Raising a lower bound one three-body moment at a time: two C–N π bonds and one lone pair of cyanic acid, with one electron added

Cyanic acid (CHNO, SMILES OC#N). It lies in the xy plane. Bond lengths in Å: C–N 1.14. We keep 6 electrons in 5 atom-centred combinations of RHF/cc-pVDZ orbitals, and freeze the other 16. They are 1 = sp(N), 2 = p(C), 3 = p(N), 4 = pz(C), 5 = pz(N).

Let a_p and b_p remove an up and a down electron from orbital p, and E_pq = a_p†a_q + b_p†b_q. Then H = Σ h_pq E_pq + ½ Σ (pq|rs) (E_pq E_rs − δ_qr E_ps) is defined by these rounded integrals, with h_pq = h_qp and (pq|rs) = (qp|rs) = (rs|pq). Any others are set to zero. That can drop small repulsion integrals, apart from their mean field, which we add to h. With that and the rounding, this H is only a model of the active space. Energies are in millihartree.
h11 = −3256, h22 = −2317, h33 = −3114, h44 = −2291, h55 = −3108, h12 = −1, h13 = −1, h23 = −197, h45 = −214
(11|11) = 761, (11|22) = 328, (11|33) = 654, (11|44) = 326, (11|55) = 650, (22|22) = 643, (22|33) = 389, (22|44) = 576, (22|55) = 378, (33|33) = 736, (33|44) = 377, (33|55) = 657, (44|44) = 640, (44|55) = 388, (55|55) = 728
(12|12) = 5, (13|13) = 92, (14|14) = 5, (15|15) = 91, (23|23) = 8, (24|24) = 33, (35|35) = 37, (45|45) = 9
(11|23) = −18, (11|45) = −14, (22|23) = −4, (22|45) = −3, (33|23) = −8, (33|45) = −4, (44|23) = −5, (44|45) = −3, (55|23) = −7, (55|45) = −4
(12|13) = −12, (14|15) = −12, (23|45) = 6, (24|35) = 6

Here we add one electron, and keep the same orbitals and geometry.

E₀ is the lowest energy of this finite-basis H for N↑ = 4 up and N↓ = 3 down electrons. Write u_p = a_p†a_p and d_p = b_p†b_p for the occupations. ⟨H⟩ is linear in the moments, the expectation values of normal-ordered products, which make up the reduced density matrices (RDMs). As H is real, we can take the state to be real, so that a product and its adjoint have the same moment. Minimizing ⟨H⟩ over all values of the moments that meet a chosen set of necessary conditions is a semidefinite program, and gives a lower bound (the variational 2-RDM method, or bootstrap).

The N-representability conditions that we impose are:
- Sum rules: ⟨(N↑ − 4)X⟩ = ⟨(N↓ − 3)X⟩ = 0, where X is 1, a_p†a_q or b_p†b_q.
- Products of occupations have the moments of some probability distribution over determinants. Any other moment has the box bounds ±0.5.
- The square O†O has ⟨O†O⟩ ≥ 0 for every real combination O of the operators in a chosen basis, so that their moment matrix ⟨A†B⟩ is positive semidefinite. It has a block for each way of changing N↑ and N↓: a†a (with b†b and 1), a†b, b†a, aa, ba, bb, a†a†, a†b†, b†b†, a, b, a† and b†. Complete blocks give the P (pair), Q (hole pair) and G (particle–hole) conditions.

This H is small enough to diagonalize, so we do that first. To make a trial state, we take the main kets of the exact lowest state, and optimize and round their amplitudes. This trial state, which we don't normalize, gives an upper bound. In its kets, pq creates the singlet pair a_p†b_q† + a_q†b_p†, pp creates a_p†b_p†, and a lone p creates a_p†.
ψ = 100|11 33 45 2⟩ − 96|11 22 55 3⟩ − 92|11 22 45 3⟩ + 80|11 33 44 2⟩ + 70|11 33 55 2⟩ − 49|11 22 44 3⟩ − 7|33 44 55 2⟩ + 4|11 44 55 3⟩ + 4|22 44 55 3⟩ − 3|11 22 35 4⟩ + 3|11 24 33 5⟩
Its energy is U ≈ −10476.079, and its correlation energy, counted from the determinant of its most occupied natural orbitals, is 40. The orbitals hold 2.00, 1.48, 1.52, 0.91 and 1.09 electrons. By the gap we mean U minus the lower bound, and by a gain or loss a rise or fall of the lower bound.

Let T be a product that moves one or two electrons, and let Π project on a pattern of occupations of some spin orbitals that T leaves alone, its spectators. The Cauchy–Schwarz inequality gives |⟨ΠT⟩| ≤ √(⟨ΠT†T⟩⟨ΠTT†⟩), which is the condition from a 2×2 moment matrix. For T = a1†a2, say, T†T = u2(1 − u1) and TT† = u1(1 − u2). So the right side has the probabilities of the determinants that ΠT acts on and leads to, and our distribution gives both. With one spectator for a T that moves two electrons, or two for a T that moves one, the left sides for all the patterns share a single new three-body moment z: the average of T times the spectators' occupations. Each confines z to an interval, and if the intervals don't meet, the minimizer is ruled out.

We start with these operators in the basis:
Complete blocks: a†a, a†b, b†a
The bound is then −10488.86.

At each step we add one three-body moment with its inequalities. A candidate's conflict is the highest lower end of its intervals minus the lowest upper end, which is never positive in a true state. We work it out for every new moment whose patterns can all occur. Where it is positive, we shortlist the moments with the largest conflicts, the best by a cheap score that uses ψ, and a few at random. We try each candidate by solving again, and keep the best. Those that we show or work through are picked afterwards: the winner, and a random sample of the others. Choices are made before rounding, and ties or very near ties are broken arbitrarily. Gains, losses and computed bounds follow from the rounded gaps, so a very small gain or loss shows as zero. Moments, matrix entries, weights and other diagnostics are each rounded from unrounded values, so they can disagree in the last digits, or show as zero when small. Numbers are computed in floating point unless they are called proved. Proved bounds are rounded outwards, and the windows between them come from the printed numbers, as do percentages. By the minimizer we mean the optimal moments, taken near their analytic centre if they aren't unique.

Step 1. The gap is 12.78. We try 14 candidates, and show 8.
The minimizer's likeliest determinants have these probabilities (and in ψ): u1u2u3u4d1d3d5 0.10 (0.17), u1u2u4u5d1d3d5 0.10 (0.0000), u1u2u3u5d1d3d4 0.094 (0.16), u1u2u3u5d1d2d5 0.084 (0.16), u1u3u4u5d1d2d5 0.083 (0.0000), u1u2u3u5d1d2d4 0.078 (0.14), u1u2u3u4d1d2d5 0.075 (0.13).
(a) Take T = a2†b2†b5a4 and z = ⟨d3T⟩. The minimizer has ⟨T⟩ = −0.0042 (0.006 in ψ; coefficient 0 in ⟨H⟩).
For d3 = 1, |z| ≤ √(0.026 × 0) = 0.0000.
For d3 = 0, |⟨T⟩ − z| ≤ √(0 × 0.078) = 0.0000, so −0.0042 ≤ z ≤ −0.0042.
The conflict is 0.0042, and adding z gains 0.00.
(b) Take T = a2†b3†b4a5 and z = ⟨d2T⟩. The minimizer has ⟨T⟩ = 0.0192 (0.007 in ψ; coefficient 0 in ⟨H⟩).
For d2 = 1, |z| ≤ √(0.065 × 0) = 0.0000.
For d2 = 0, |⟨T⟩ − z| ≤ √(0 × 0.10) = 0.0000, so 0.0192 ≤ z ≤ 0.0192.
The conflict is 0.0192, and adding z gains 0.11.
Other candidates:
T | spectators | conflict | gain
a4†a5 | d2, d4 | 0.0089 | 0.29
a4†a5 | d3, d4 | 0.0089 | 0.37
a1†b1†b3a3 | d2 | 0.023 | 3.02
a1†b1†b5a5 | d4 | 0.023 | 3.06
a2†b2†b4a4 | d3 | 0.022 | 0.15
a2†b2†b4a4 | d5 | 0.022 | 0.15
We keep T = a1†b1†b5a5 with spectator d4.

Step 2. The gap is 9.72. We try 17 candidates, and show 9.
(a) Take T = a2†a3 and z = ⟨d2d4T⟩. The minimizer has ⟨T⟩ = 0.2311 (0.00 in ψ; coefficient −394 in ⟨H⟩, counting every term with this moment), ⟨d2T⟩ = 0.1068 (0.00 in ψ; coefficient −8 in ⟨H⟩) and ⟨d4T⟩ = 0.0996 (0.00 in ψ; coefficient −10 in ⟨H⟩).
For d2 = 1 and d4 = 1, |z| ≤ √(0.0686 × 0.02089) = 0.0379.
For d2 = 1 and d4 = 0, |⟨d2T⟩ − z| ≤ √(0.0912 × 0.05211) = 0.0689, so 0.0379 ≤ z ≤ 0.1757.
For d2 = 0 and d4 = 1, |⟨d4T⟩ − z| ≤ √(0.0613 × 0.06086) = 0.0611, so 0.0385 ≤ z ≤ 0.1607.
For d2 = 0 and d4 = 0, |⟨T⟩ − ⟨d2T⟩ − ⟨d4T⟩ + z| ≤ √(0.02855 × 0.1040) = 0.0545, so −0.0792 ≤ z ≤ 0.0298.
The conflict is 0.0087, and adding z gains 0.29.
(b) Take T = a1†b1†b3a3 and z = ⟨d2T⟩. The minimizer has ⟨T⟩ = −0.032 (0.000 in ψ; coefficient 184 in ⟨H⟩).
For d2 = 1, |z| ≤ √(0 × 0.072) = 0.000.
For d2 = 0, |⟨T⟩ − z| ≤ √(0.0024 × 0) = 0.000, so −0.032 ≤ z ≤ −0.032.
The conflict is 0.032, and adding z gains 3.17.
Other candidates:
T | spectators | conflict | gain
a2†a3 | d3, d5 | 0.0079 | 0.37
a4†a5 | d2, d4 | 0.0083 | 0.19
a1†b1†b2a2 | d3 | 0.022 | 1.12
a1†b1†b2a3 | d3 | 0.022 | 0.73
a1†b1†b3a2 | d2 | 0.031 | 1.51
a2†b2†b4a4 | d5 | 0.020 | 0.19
a1†b5†b1a4 | d2 | 0.0012 | 0.01
We keep T = a1†b1†b3a3 with spectator d2.

Step 3. The gap is 6.55. We try 18 candidates, and show 8.
(a) Take T = a4†a5 and z = ⟨d2d4T⟩. The minimizer has ⟨T⟩ = 0.2658 (0.47 in ψ; coefficient −428 in ⟨H⟩), ⟨d2T⟩ = 0.1252 (0.22 in ψ; coefficient −6 in ⟨H⟩) and ⟨d4T⟩ = 0.1149 (0.21 in ψ; coefficient −6 in ⟨H⟩).
For d2 = 1 and d4 = 1, |z| ≤ √(0.0806 × 0.02296) = 0.0430.
For d2 = 1 and d4 = 0, |⟨d2T⟩ − z| ≤ √(0.0885 × 0.07506) = 0.0815, so 0.0437 ≤ z ≤ 0.2067.
For d2 = 0 and d4 = 1, |⟨d4T⟩ − z| ≤ √(0.0982 × 0.05297) = 0.0721, so 0.0428 ≤ z ≤ 0.1870.
For d2 = 0 and d4 = 0, |⟨T⟩ − ⟨d2T⟩ − ⟨d4T⟩ + z| ≤ √(0.03407 × 0.1079) = 0.0606, so −0.0863 ≤ z ≤ 0.0349.
The conflict is 0.0088, and adding z gains 0.28.
(b) Take T = a2†b2†b4a4 and z = ⟨d3T⟩. The minimizer has ⟨T⟩ = −0.0183 (−0.007 in ψ; coefficient 66 in ⟨H⟩).
For d3 = 1, |z| ≤ √(0.054 × 0) = 0.0000.
For d3 = 0, |⟨T⟩ − z| ≤ √(0 × 0.089) = 0.0000, so −0.0183 ≤ z ≤ −0.0183.
The conflict is 0.0183, and adding z gains 0.10.
Other candidates:
T | spectators | conflict | gain
a2†a3 | d1, d3 | 0.0059 | 0.36
a2†a3 | d2, d3 | 0.0031 | 0.28
a2†a3 | d3, d4 | 0.0066 | 0.27
a4†a5 | d1, d2 | 0.0031 | 0.18
a4†a5 | d2, d5 | 0.0080 | 0.25
a1†b1†b4a4 | d3 | 0.011 | 0.08
We keep T = a2†a3 with spectators d1 and d3.

Step 4. The gap is 6.19. We try 17 candidates, and show 9.
The minimizer's likeliest determinants have these probabilities (and in ψ): u1u2u3u4d1d3d5 0.11 (0.17), u1u2u3u5d1d3d4 0.10 (0.16), u1u2u4u5d1d3d5 0.094 (0.0000), u1u2u3u5d1d2d5 0.087 (0.16), u1u3u4u5d1d2d5 0.080 (0.0000), u1u2u3u5d1d2d4 0.079 (0.14), u1u2u3u4d1d2d5 0.072 (0.13).
(a) Take T = a4†a5 and z = ⟨d3d4T⟩. The minimizer has ⟨T⟩ = 0.2621 (0.47 in ψ; coefficient −428 in ⟨H⟩), ⟨d3T⟩ = 0.1393 (0.25 in ψ; coefficient −8 in ⟨H⟩) and ⟨d4T⟩ = 0.1136 (0.21 in ψ; coefficient −6 in ⟨H⟩).
For d3 = 1 and d4 = 1, |z| ≤ √(0.0972 × 0.05204) = 0.0711.
For d3 = 1 and d4 = 0, |⟨d3T⟩ − z| ≤ √(0.03378 × 0.1073) = 0.0602, so 0.0791 ≤ z ≤ 0.1995.
For d3 = 0 and d4 = 1, |⟨d4T⟩ − z| ≤ √(0.0793 × 0.02335) = 0.0430, so 0.0706 ≤ z ≤ 0.1566.
For d3 = 0 and d4 = 0, |⟨T⟩ − ⟨d3T⟩ − ⟨d4T⟩ + z| ≤ √(0.0871 × 0.07229) = 0.0794, so −0.0886 ≤ z ≤ 0.0702.
The conflict is 0.0089, and adding z gains 0.30.
(b) Take T = a2†b4†b2a4 and z = ⟨d5T⟩. The minimizer has ⟨T⟩ = −0.0137 (−0.005 in ψ; coefficient 66 in ⟨H⟩).
For d5 = 1, |z| ≤ √(0.080 × 0) = 0.0000.
For d5 = 0, |⟨T⟩ − z| ≤ √(0 × 0.10) = 0.0000, so −0.0137 ≤ z ≤ −0.0137.
The conflict is 0.0137, and adding z gains 0.03.
Other candidates:
T | spectators | conflict | gain
a2†a3 | d2, d5 | 0.0069 | 0.04
a2†a3 | d3, d5 | 0.0066 | 0.03
a4†a5 | d3, d5 | 0.0077 | 0.24
a1†b2†b1a3 | d3 | 0.00081 | 0.09
a2†b3†b4a5 | d2 | 0.011 | 0.04
a2†b3†b4a5 | d5 | 0.011 | 0.02
a2†b3†b5a4 | d2 | 0.0092 | 0.03
We keep T = a4†a5 with spectators d3 and d4.

Step 5. The gap is 5.89. We try 19 candidates, and show 8.
(a) Take T = a2†a3 and z = ⟨d3d4T⟩. The minimizer has ⟨T⟩ = 0.224 (0.00 in ψ; coefficient −394 in ⟨H⟩), ⟨d3T⟩ = 0.118 (0.00 in ψ; coefficient −16 in ⟨H⟩) and ⟨d4T⟩ = 0.096 (0.00 in ψ; coefficient −10 in ⟨H⟩).
For d3 = 1 and d4 = 1, |z| ≤ √(0.092 × 0.0751) = 0.083.
For d3 = 1 and d4 = 0, |⟨d3T⟩ − z| ≤ √(0.000065 × 0.078) = 0.002, so 0.116 ≤ z ≤ 0.120.
For d3 = 0 and d4 = 1, |⟨d4T⟩ − z| ≤ √(0.037 × 0.00051) = 0.004, so 0.092 ≤ z ≤ 0.100.
For d3 = 0 and d4 = 0, |⟨T⟩ − ⟨d3T⟩ − ⟨d4T⟩ + z| ≤ √(0.117 × 0.0730) = 0.092, so −0.102 ≤ z ≤ 0.082.
The conflict is 0.034, and adding z gains 2.71.
(b) Take T = a2†b4†b5a3 and z = ⟨d2T⟩. The minimizer has ⟨T⟩ = 0.085 (0.00 in ψ; coefficient 12 in ⟨H⟩).
For d2 = 1, |z| ≤ √(0.12 × 0) = 0.000.
For d2 = 0, |⟨T⟩ − z| ≤ √(0 × 0.075) = 0.000, so 0.085 ≤ z ≤ 0.085.
The conflict is 0.085, and adding z gains 1.56.
Other candidates:
T | spectators | conflict | gain
a2†a3 | d2, d5 | 0.037 | 2.66
a2†a3 | d3, d5 | 0.034 | 2.89
b2†b3 | u2, d5 | 0.060 | 0.84
b2†b3 | u3, d5 | 0.029 | 0.32
a2†b2†b3a3 | d4 | 0.079 | 1.78
b4†b5 | u2, d2 | 0.054 | 0.73
We keep T = a2†a3 with spectators d3 and d5.

Step 6. The gap is 3.00. We try 17 candidates, and show 6.
(a) Take T = a4†a5 and z = ⟨d3d5T⟩. The minimizer has ⟨T⟩ = 0.3171 (0.47 in ψ; coefficient −428 in ⟨H⟩), ⟨d3T⟩ = 0.1675 (0.25 in ψ; coefficient −8 in ⟨H⟩) and ⟨d5T⟩ = 0.1753 (0.26 in ψ; coefficient −8 in ⟨H⟩).
For d3 = 1 and d5 = 1, |z| ≤ √(0.05225 × 0.1131) = 0.0769.
For d3 = 1 and d5 = 0, |⟨d3T⟩ − z| ≤ √(0.1119 × 0.07315) = 0.0905, so 0.0770 ≤ z ≤ 0.2580.
For d3 = 0 and d5 = 1, |⟨d5T⟩ − z| ≤ √(0.1046 × 0.09511) = 0.0997, so 0.0756 ≤ z ≤ 0.2750.
For d3 = 0 and d5 = 0, |⟨T⟩ − ⟨d3T⟩ − ⟨d5T⟩ + z| ≤ √(0.0972 × 0.02432) = 0.0486, so −0.0229 ≤ z ≤ 0.0743.
The conflict is 0.0027, and adding z gains 0.19.
(b) Take T = a3†b3†b5a5 and z = ⟨d2T⟩. The minimizer has ⟨T⟩ = −0.0161 (0.000 in ψ; coefficient 74 in ⟨H⟩).
For d2 = 1, |z| ≤ √(0.0402 × 0.00042) = 0.0041.
For d2 = 0, |⟨T⟩ − z| ≤ √(0.000316 × 0.073) = 0.0048, so −0.0209 ≤ z ≤ −0.0113.
The conflict is 0.0072, and adding z gains 0.04.
Other candidates:
T | spectators | conflict | gain
a4†a5 | d2, d5 | 0.0027 | 0.17
a1†b1†b4a4 | d2 | 0.012 | 0.14
a2†b2†b4a4 | d5 | 0.017 | 0.12
b4†b5 | u5, d2 | 0.0039 | 0.11
We keep T = a4†a5 with spectators d3 and d5.

Step 7. The gap is 2.812. We try 18 candidates, and show 8.
The minimizer's likeliest determinants have these probabilities (and in ψ): u1u2u3u4d1d3d5 0.12 (0.17), u1u2u3u5d1d3d4 0.12 (0.16), u1u2u3u5d1d2d5 0.11 (0.16), u1u2u3u5d1d2d4 0.10 (0.14), u1u2u3u4d1d2d5 0.093 (0.13), u1u2u3u4d1d3d4 0.074 (0.11), u1u3u4u5d1d2d5 0.060 (0.0000).
(a) Take T = a1†b1†b4a4 and z = ⟨d3T⟩. The minimizer has ⟨T⟩ = −0.0213 (−0.015 in ψ; coefficient 10 in ⟨H⟩).
For d3 = 1, |z| ≤ √(0.00149 × 0.0538) = 0.0090.
For d3 = 0, |⟨T⟩ − z| ≤ √(0 × 0.11) = 0.0000, so −0.0213 ≤ z ≤ −0.0213.
The conflict is 0.0123, and adding z gains 0.172.
(b) Take T = a1†b5†b1a5 and z = ⟨d2T⟩. The minimizer has ⟨T⟩ = −0.00114 (0.0000 in ψ; coefficient 182 in ⟨H⟩).
For d2 = 1, |z| ≤ √(0.000000000027 × 0) = 0.00000.
For d2 = 0, |⟨T⟩ − z| ≤ √(0.000000000016 × 0) = 0.00000, so −0.00114 ≤ z ≤ −0.00114.
The conflict is 0.00114, and adding z gains 0.140.
Other candidates:
T | spectators | conflict | gain
a1†b1†b4a5 | d3 | 0.0072 | 0.087
a2†b2†b4a4 | d5 | 0.015 | 0.108
a3†b2†b5a4 | d4 | 0.00067 | 0.000
a2†b3†b4a5 | d5 | 0.012 | 0.075
a3†b5†b3a5 | d2 | 0.0080 | 0.023
a3†b5†b3a5 | d4 | 0.0080 | 0.023
We keep T = a1†b1†b4a4 with spectator d3.

Step 8. The gap is 2.640. We try 15 candidates, and show 8.
(a) Take T = a1†b1†b2a2 and z = ⟨d5T⟩. The minimizer has ⟨T⟩ = −0.0115 (0.000 in ψ; coefficient 10 in ⟨H⟩).
For d5 = 1, |z| ≤ √(0.00097 × 0.0224) = 0.0047.
For d5 = 0, |⟨T⟩ − z| ≤ √(0 × 0.037) = 0.0000, so −0.0115 ≤ z ≤ −0.0115.
The conflict is 0.0068, and adding z gains 0.085.
(b) Take T = a2†b5†b2a5 and z = ⟨d4T⟩. The minimizer has ⟨T⟩ = 0.0144 (0.005 in ψ; coefficient 0 in ⟨H⟩).
For d4 = 1, |z| ≤ √(0.042 × 0) = 0.0000.
For d4 = 0, |⟨T⟩ − z| ≤ √(0.000058 × 0.118) = 0.0026, so 0.0118 ≤ z ≤ 0.0170.
The conflict is 0.0118, and adding z gains 0.021.
Other candidates:
T | spectators | conflict | gain
a2†b2†b4a4 | d3 | 0.015 | 0.098
a4†b2†b3a5 | d4 | 0.00080 | 0.003
a2†b3†b4a5 | d2 | 0.013 | 0.080
a2†b3†b4a5 | d5 | 0.013 | 0.080
a2†b4†b2a4 | d5 | 0.014 | 0.022
a2†b5†b3a4 | d4 | 0.0064 | 0.003
We keep T = a2†b2†b4a4 with spectator d3.

Step 9. The gap is 2.542. We try 16 candidates, and show 7.
(a) Take T = a2†b4†b2a4 and z = ⟨d3T⟩. The minimizer has ⟨T⟩ = −0.0221 (−0.005 in ψ; coefficient 66 in ⟨H⟩).
For d3 = 1, |z| ≤ √(0.000304 × 0.116) = 0.0059.
For d3 = 0, |⟨T⟩ − z| ≤ √(0.059 × 0) = 0.0000, so −0.0221 ≤ z ≤ −0.0221.
The conflict is 0.0162, and adding z gains 0.145.
(b) Take T = a3†b4†b3a4 and z = ⟨d2T⟩. The minimizer has ⟨T⟩ = 0.0141 (0.005 in ψ; coefficient 0 in ⟨H⟩).
For d2 = 1, |z| ≤ √(0 × 0.10) = 0.0000.
For d2 = 0, |⟨T⟩ − z| ≤ √(0.058 × 0) = 0.0000, so 0.0141 ≤ z ≤ 0.0141.
The conflict is 0.0141, and adding z gains 0.050.
Other candidates:
T | spectators | conflict | gain
b2†b3 | u4, d5 | 0.0018 | 0.042
a3†b3†b5a5 | d2 | 0.0030 | 0.011
a1†b4†b1a5 | d5 | 0.00055 | 0.038
a2†b5†b2a5 | d3 | 0.013 | 0.053
a2†b5†b3a4 | d4 | 0.012 | 0.031
We keep T = a2†b4†b2a4 with spectator d3.

Step 10. The gap is 2.397. We try 16 candidates, and show 9.
The minimizer's likeliest determinants have these probabilities (and in ψ): u1u2u3u4d1d3d5 0.13 (0.17), u1u2u3u5d1d3d4 0.12 (0.16), u1u2u3u5d1d2d5 0.12 (0.16), u1u2u3u5d1d2d4 0.11 (0.14), u1u2u3u4d1d2d5 0.10 (0.13), u1u2u3u4d1d3d4 0.080 (0.11), u1u2u3u5d1d3d5 0.058 (0.083).
(a) Take T = a4†a5 and z = ⟨d2d5T⟩. The minimizer has ⟨T⟩ = 0.34830 (0.47 in ψ; coefficient −428 in ⟨H⟩), ⟨d2T⟩ = 0.16219 (0.22 in ψ; coefficient −6 in ⟨H⟩) and ⟨d5T⟩ = 0.19363 (0.26 in ψ; coefficient −8 in ⟨H⟩).
For d2 = 1 and d5 = 1, |z| ≤ √(0.1160 × 0.1002) = 0.10781.
For d2 = 1 and d5 = 0, |⟨d2T⟩ − z| ≤ √(0.1052 × 0.02965) = 0.05585, so 0.10634 ≤ z ≤ 0.21804.
For d2 = 0 and d5 = 1, |⟨d5T⟩ − z| ≤ √(0.05811 × 0.1268) = 0.08584, so 0.10779 ≤ z ≤ 0.27947.
For d2 = 0 and d5 = 0, |⟨T⟩ − ⟨d2T⟩ − ⟨d5T⟩ + z| ≤ √(0.1222 × 0.07996) = 0.09885, so −0.09133 ≤ z ≤ 0.10637.
The conflict is 0.00142, and adding z gains 0.030.
(b) Take T = a1†b5†b1a5 and z = ⟨d3T⟩. The minimizer has ⟨T⟩ = −0.00126 (0.0000 in ψ; coefficient 182 in ⟨H⟩).
For d3 = 1, |z| ≤ √(0 × 0) = 0.00000.
For d3 = 0, |⟨T⟩ − z| ≤ √(0 × 0) = 0.00000, so −0.00126 ≤ z ≤ −0.00126.
The conflict is 0.00126, and adding z gains 0.163.
Other candidates:
T | spectators | conflict | gain
a4†a5 | d1, d3 | 0.0014 | 0.029
a4†a5 | d1, d4 | 0.0014 | 0.029
a3†b2†b5a4 | d4 | 0.0093 | 0.061
a3†b3†b5a5 | d2 | 0.0083 | 0.062
a3†b3†b5a5 | d4 | 0.0083 | 0.062
a3†b4†b3a4 | d5 | 0.012 | 0.085
a3†b5†b3a5 | d2 | 0.011 | 0.093
We keep T = a1†b5†b1a5 with spectator d3.

Step 11. The gap is 2.234. We try 14 candidates, and show 7.
(a) Take T = a1†b1†b2a2 and z = ⟨d5T⟩. The minimizer has ⟨T⟩ = −0.0103 (0.000 in ψ; coefficient 10 in ⟨H⟩).
For d5 = 1, |z| ≤ √(0.00085 × 0.0195) = 0.0041.
For d5 = 0, |⟨T⟩ − z| ≤ √(0.000010 × 0.032) = 0.0006, so −0.0109 ≤ z ≤ −0.0097.
The conflict is 0.0056, and adding z gains 0.081.
(b) Take T = a3†b3†b5a5 and z = ⟨d4T⟩. The minimizer has ⟨T⟩ = −0.0168 (0.000 in ψ; coefficient 74 in ⟨H⟩).
For d4 = 1, |z| ≤ √(0.000259 × 0.080) = 0.0046.
For d4 = 0, |⟨T⟩ − z| ≤ √(0.032 × 0.000147) = 0.0022, so −0.0190 ≤ z ≤ −0.0146.
The conflict is 0.0100, and adding z gains 0.083.
Other candidates:
T | spectators | conflict | gain
a1†b1†b2a2 | d3 | 0.0048 | 0.081
b2†b3 | u2, d5 | 0.0014 | 0.021
a4†b2†b3a5 | d5 | 0.00070 | 0.002
a3†b4†b3a4 | d5 | 0.012 | 0.094
a3†b5†b3a5 | d4 | 0.010 | 0.064
We keep T = a3†b4†b3a4 with spectator d5.

Step 12. The gap is 2.140. We try 14 candidates, and show 10.
(a) Take T = b2†b3 and z = ⟨u2d5T⟩. The minimizer has ⟨T⟩ = 0.47898 (0.484 in ψ; coefficient −394 in ⟨H⟩), ⟨u2T⟩ = 0.41728 (0.48 in ψ; coefficient −8 in ⟨H⟩) and ⟨d5T⟩ = 0.26446 (0.2661 in ψ; coefficient −14 in ⟨H⟩).
For u2 = 1 and d5 = 1, |z| ≤ √(0.2342 × 0.2502) = 0.24207.
For u2 = 1 and d5 = 0, |⟨u2T⟩ − z| ≤ √(0.2379 × 0.1468) = 0.18688, so 0.23040 ≤ z ≤ 0.60416.
For u2 = 0 and d5 = 1, |⟨d5T⟩ − z| ≤ √(0.01819 × 0.04432) = 0.02839, so 0.23607 ≤ z ≤ 0.29285.
For u2 = 0 and d5 = 0, |⟨T⟩ − ⟨u2T⟩ − ⟨d5T⟩ + z| ≤ √(0.03108 × 0.03335) = 0.03219, so 0.17057 ≤ z ≤ 0.23495.
The conflict is 0.00112, and adding z gains 0.015.
(b) Take T = a1†b2†b1a2 and z = ⟨d5T⟩. The minimizer has ⟨T⟩ = 0.00062 (0.0000 in ψ; coefficient 10 in ⟨H⟩).
For d5 = 1, |z| ≤ √(0.000028 × 0.00013) = 0.00006.
For d5 = 0, |⟨T⟩ − z| ≤ √(0 × 0.000082) = 0.00000, so 0.00062 ≤ z ≤ 0.00062.
The conflict is 0.00056, and adding z gains 0.018.
Other candidates:
T | spectators | conflict | gain
a1†b1†b2a2 | d5 | 0.0060 | 0.077
a1†b1†b2a3 | d3 | 0.0036 | 0.086
b2†b3 | u2, d4 | 0.0011 | 0.015
a3†b2†b4a5 | d3 | 0.0082 | 0.049
a3†b2†b5a4 | d4 | 0.014 | 0.139
a4†b2†b3a5 | d5 | 0.0011 | 0.006
a3†b3†b5a5 | d2 | 0.014 | 0.193
a3†b3†b5a5 | d4 | 0.014 | 0.193
We keep T = a3†b3†b5a5 with spectator d2.

Step 13. The gap is 1.947. We try 15 candidates, and show 9.
The minimizer's likeliest determinants have these probabilities (and in ψ): u1u2u3u4d1d3d5 0.13 (0.17), u1u2u3u5d1d3d4 0.12 (0.16), u1u2u3u5d1d2d5 0.12 (0.16), u1u2u3u5d1d2d4 0.11 (0.14), u1u2u3u4d1d2d5 0.10 (0.13), u1u2u3u4d1d3d4 0.082 (0.11), u1u2u3u5d1d3d5 0.060 (0.083).
(a) Take T = a3†b4†b2a5 and z = ⟨d3T⟩. The minimizer has ⟨T⟩ = 0.0095 (0.004 in ψ; coefficient 12 in ⟨H⟩).
For d3 = 1, |z| ≤ √(0.000404 × 0.082) = 0.0058.
For d3 = 0, |⟨T⟩ − z| ≤ √(0.030 × 0) = 0.0000, so 0.0095 ≤ z ≤ 0.0095.
The conflict is 0.0037, and adding z gains 0.014.
(b) Take T = a2†b5†b2a5 and z = ⟨d4T⟩. The minimizer has ⟨T⟩ = 0.0189 (0.005 in ψ; coefficient 0 in ⟨H⟩).
For d4 = 1, |z| ≤ √(0.032 × 0) = 0.0000.
For d4 = 0, |⟨T⟩ − z| ≤ √(0.000479 × 0.129) = 0.0079, so 0.0110 ≤ z ≤ 0.0268.
The conflict is 0.0110, and adding z gains 0.150.
Other candidates:
T | spectators | conflict | gain
a1†b1†b2a2 | d3 | 0.0044 | 0.073
a1†b1†b2a3 | d3 | 0.0033 | 0.080
b2†b3 | u4, d5 | 0.0010 | 0.013
b4†b5 | u2, d3 | 0.00049 | 0.003
a3†b5†b3a5 | d2 | 0.010 | 0.153
a3†b5†b3a5 | d4 | 0.010 | 0.158
b2†b5†b4b3 | u4 | 0.00027 | 0.003
We keep T = a3†b5†b3a5 with spectator d4.

Step 14. The gap is 1.789. We try 15 candidates, and show 7.
Take T = b4†b5 and z = ⟨u1d3T⟩. The minimizer has ⟨T⟩ = 0.47399 (0.4758 in ψ; coefficient −428 in ⟨H⟩), ⟨u1T⟩ = 0.47432 (0.4758 in ψ; coefficient −28 in ⟨H⟩) and ⟨d3T⟩ = 0.25061 (0.2515 in ψ; coefficient −8 in ⟨H⟩).
For u1 = 1 and d3 = 1, |z| ≤ √(0.2514 × 0.2686) = 0.25986.
For u1 = 1 and d3 = 0, |⟨u1T⟩ − z| ≤ √(0.2945 × 0.1811) = 0.23094, so 0.24338 ≤ z ≤ 0.70526.
For u1 = 0 and d3 = 1, |⟨d3T⟩ − z| ≤ √(0.00041 × 0) = 0.00000, so 0.25061 ≤ z ≤ 0.25061.
For u1 = 0 and d3 = 0, |⟨T⟩ − ⟨u1T⟩ − ⟨d3T⟩ + z| ≤ √(0 × 0) = 0.00000, so 0.25094 ≤ z ≤ 0.25094.
The conflict is 0.00033, and adding z gains 0.005.
Other candidates:
T | spectators | conflict | gain
a4†a5 | d1, d3 | 0.0013 | 0.033
a4†a5 | d2, d4 | 0.0013 | 0.035
b2†b3 | u4, d4 | 0.0012 | 0.023
a2†b4†b2a4 | d5 | 0.011 | 0.082
a2†b4†b2a5 | d5 | 0.0054 | 0.008
a2†b5†b2a5 | d3 | 0.010 | 0.048
We keep T = a2†b4†b2a4 with spectator d5.

With 14 three-body moments, the bound is −10477.786 and the gap is 1.707. We stop here to keep the program small. This is what each of the earlier moments is now worth:
T | spectators | gain when added | loss if removed now
a1†b1†b5a5 | d4 | 3.06 | 2.10
a1†b1†b3a3 | d2 | 3.17 | 2.08
a2†a3 | d1, d3 | 0.36 | 0.039
a4†a5 | d3, d4 | 0.30 | 0.023
a2†a3 | d3, d5 | 2.89 | 3.17
a4†a5 | d3, d5 | 0.19 | 0.021
a1†b1†b4a4 | d3 | 0.172 | 0.210
a2†b2†b4a4 | d3 | 0.098 | 0.633
a2†b4†b2a4 | d3 | 0.145 | 0.003
a1†b5†b1a5 | d3 | 0.163 | 0.161
a3†b4†b3a4 | d5 | 0.094 | 0.003
a3†b3†b5a5 | d2 | 0.193 | 0.428
a3†b5†b3a5 | d4 | 0.158 | 0.225
For comparison, complete P, Q and G conditions with our distribution over determinants but none of these inequalities would leave a gap of 1.177. Adding the T1 and T2 conditions as well, ⟨O†O + OO†⟩ ≥ 0 for every cubic O, would leave 0.037.

The sum-of-squares certificate for the conditions that we chose, rounded to rational numbers and verified in exact arithmetic, proves E₀ ≥ −10477.787.

With the trial state, we have proved −10477.787 ≤ E₀ ≤ −10476.078, a window of 1.709, or 4.3% of ψ's correlation energy. Our earlier diagonalization gave E₀ ≈ −10476.116, so the lower bound is off by 1.671 and the upper by 0.038.